Exactly solvable pieces for the spin-1/2 Heisenberg model on the triangular lattice with third-neighbour bonds, J = (1, 1/4)

Spins 1/2 sit on the infinite triangular lattice with third-neighbour bonds. Its 2D cell has one site (A), and A(1,0) is A shifted by (1,0) cells. Each cell's six bonds form two symmetry classes:
class 1, J₁ = 1: A–A(1,0), A–A(0,1), A–A(1,−1) (first neighbours, making a connected net)
class 2, J₂ = 1/4: A–A(2,0), A–A(0,2), A–A(2,−2) (third neighbours, making separate nets)
H = Σ J Sᵢ·Sⱼ counts each bond once, with ħ = 1. Bound the ground-state energy per site, e.

Decimal bounds are rounded outwards (lower ones down, upper ones up). Gaps and percentages come from the printed numbers.

Let cₖ be the mean of ⟨S·S⟩ over class k. The classes have 3 and 3 bonds per site, so e = 3c₁ + (3/4)c₂. An operator inequality on a small piece, averaged over its symmetry copies, constrains c₁ and c₂ in any state. Minimizing e under such constraints gives a lower bound. A piece's sites are numbered as listed, and a sum of spins shares its letter with its quantum number.

Single bonds allow −3/4 ≤ c₁, c₂ ≤ 1/4, so e ≥ −45/16, with the optimum c = (−3/4, −3/4).

Stars.
(a) On the six-arm star {A, A(1,0), A(−1,0), A(0,1), A(0,−1), A(1,−1), A(−1,1)}, K = S₂+…+S₇ and T = S₁+K give S₁·K = (1/2)T(T+1) − (1/2)K(K+1) − 3/8, with minimum −2 at (K, T) = (3, 5/2) (next −3/2 at (2, 3/2), then −1 at (1, 1/2)). Its six bonds of class 1 give 6c₁ ≥ −2, which the last optimum's −9/2 violates.
(b) On the twelve-arm star {A, A(1,0), A(−1,0), A(0,1), A(0,−1), A(2,0), A(−2,0), A(1,−1), A(−1,1), A(0,2), A(0,−2), A(2,−2), A(−2,2)}, K = S₂+…+S₁₃ and T = S₁+K give S₁·K = (1/2)T(T+1) − (1/2)K(K+1) − 3/8, with minimum −7/2 at (K, T) = (6, 11/2) (next −3 at (5, 9/2), then −5/2 at (4, 7/2)). Its six class-1 and six class-2 bonds give 6c₁ + 6c₂ ≥ −7/2, which the last optimum's −9 violates.
By (a) and (b), e = (3/8)(6c₁) + (1/8)(6c₁ + 6c₂) ≥ −3/4 − 7/16 = −19/16, now at c = (−1/3, −1/4).

Simplices.
(c) On the triangle {A, A(2,0), A(0,2)}, T = S₁+S₂+S₃ gives S₁·S₂ + S₁·S₃ + S₂·S₃ = (1/2)T(T+1) − 9/8, with minimum −3/4 at T = 1/2 (next 3/4 at 3/2). Its three bonds of class 2 give 3c₂ ≥ −3/4, which the last optimum's −3/4 just meets.
(d) The triangle {A, A(1,0), A(0,1)} has the levels of (c). Its three bonds of class 1 give 3c₁ ≥ −3/4, which the last optimum's −1 violates.
By (c) and (d), e = (1/4)(3c₂) + (3c₁) ≥ −3/16 − 3/4 = −15/16, now at c = (−1/4, −1/4).

Complete multipartite pieces gain nothing, as c = (−1/4, −1/4) still satisfies all 11 inequalities kept for these pieces, which aren't listed here.

Pieces with weighted inner bonds.
(e) On the 6-site piece {A, A(1,0), A(−1,0), A(0,1), A(2,0), A(1,−1)}, K = S₁+S₂, L = S₃+S₄+S₅+S₆ and T = K+L give K·L + 3S₁·S₂ = (1/2)T(T+1) − (1/2)L(L+1) + K(K+1) − 9/4, with minimum −9/4 at (K, L, T) = (0, 0, 0), (0, 1, 1), (0, 2, 2) and (1, 2, 1) (next −5/4 at (1, 1, 0)). Its bonds 1–2, 1–3, 1–4, 1–6, 2–4, 2–5, 2–6 (class 1) and 1–5, 2–3 (class 2), counted with their weights, give 9c₁ + 2c₂ ≥ −9/4, which the last optimum's −11/4 violates.
(f) On the three-triangle windmill {A, A(2,0), A(0,2), A(−2,0), A(−2,2), A(0,−2), A(2,−2)}, K = S₂+S₃, L = S₄+S₅, M = S₆+S₇, N = K+L+M and T = S₁+N give 2S₁·N + S₆·S₇ + S₄·S₅ + S₂·S₃ = T(T+1) − N(N+1) + (1/2)M(M+1) + (1/2)L(L+1) + (1/2)K(K+1) − 3, with minimum −13/4 at (K, L, M, N, T) = (0, 0, 1, 1, 1/2), (0, 1, 1, 2, 3/2) and (1, 1, 1, 3, 5/2) (next −9/4), up to swapping like groups of sites. Its nine bonds of class 2, counted with their weights, give 15c₂ ≥ −13/4, which the last optimum's −15/4 violates.
By (e) and (f), e = (1/3)(9c₁ + 2c₂) + (1/180)(15c₂) ≥ −3/4 − 13/720 = −553/720, now at c = (−109/540, −13/60).

Trial states give upper bounds.
Point the spins in a plane, and turn them by 120° and 240° per cell along the two axes. Then c₁ = (1/4)cos 120° and c₂ = (1/4)cos 120°, so e ≤ −15/32 = −0.46875.
Or isolate the braced square {A, A(1,0), A(0,1), A(1,−1)}, repeated by (2,−2) and (1,1). Rotation-averaged ground states make all other bonds vanish. On {A, A(1,0), A(0,1), A(1,−1)}, K = S₃+S₄ and T = S₁+S₂+K give S₁·S₂ + S₁·K + S₂·K = (1/2)T(T+1) − (1/2)K(K+1) − 3/4, with minimum −7/4 at (K, T) = (1, 0). So e ≤ (−7/4)/4 = −7/16 = −0.4375.

Each row keeps the pieces above it, except in the last column. Gaps run from the exact fractions above to the −15/32 of the coplanar state, relative to its magnitude.
pieces added | inequalities kept for these pieces (the strongest for each left side) | e ≥ | gap | e ≥ from these and single bonds
single bonds | 4 | −2.8125 | 500% | −2.8125
stars | 7 | −1.1875 | 153% | −1.1875
simplices | 3 | −0.9375 | 100% | −0.9375
complete multipartite pieces | 11 | −0.9375 | 100% | −0.9375
pieces with weighted inner bonds | 86 | −0.7681 | 64% | −0.7681
The last column also rests on:
  6c₁ + 2c₂ ≥ −2, from equal weights on the square pyramid {A, A(1,0), A(0,−1), A(−1,0), A(0,1)}
  7c₁ + c₂ ≥ −2, from equal weights on the square pyramid {A, A(1,0), A(−1,1), A(−1,0), A(0,1)}
  for complete multipartite pieces, e = (9/32)(6c₁ + 2c₂) + (3/16)(7c₁ + c₂) ≥ −9/16 − 3/8 = −15/16
Of the inequalities kept in all rows together, 99 aren't printed above, as no bound in the table needs them.

So −0.7681 ≤ e ≤ −0.4687. The coplanar state, with c = (−1/8, −1/8), leaves slack 7/8 in (e) and 11/8 in (f). Multiplied by 1/3 and 1/180, that is 97% and 3% of the gap of 431/1440. With e ≤ −15/32, single bonds and the lettered inequalities force −0.250 ≤ c₁ ≤ −0.102; c₂ ≥ −0.217.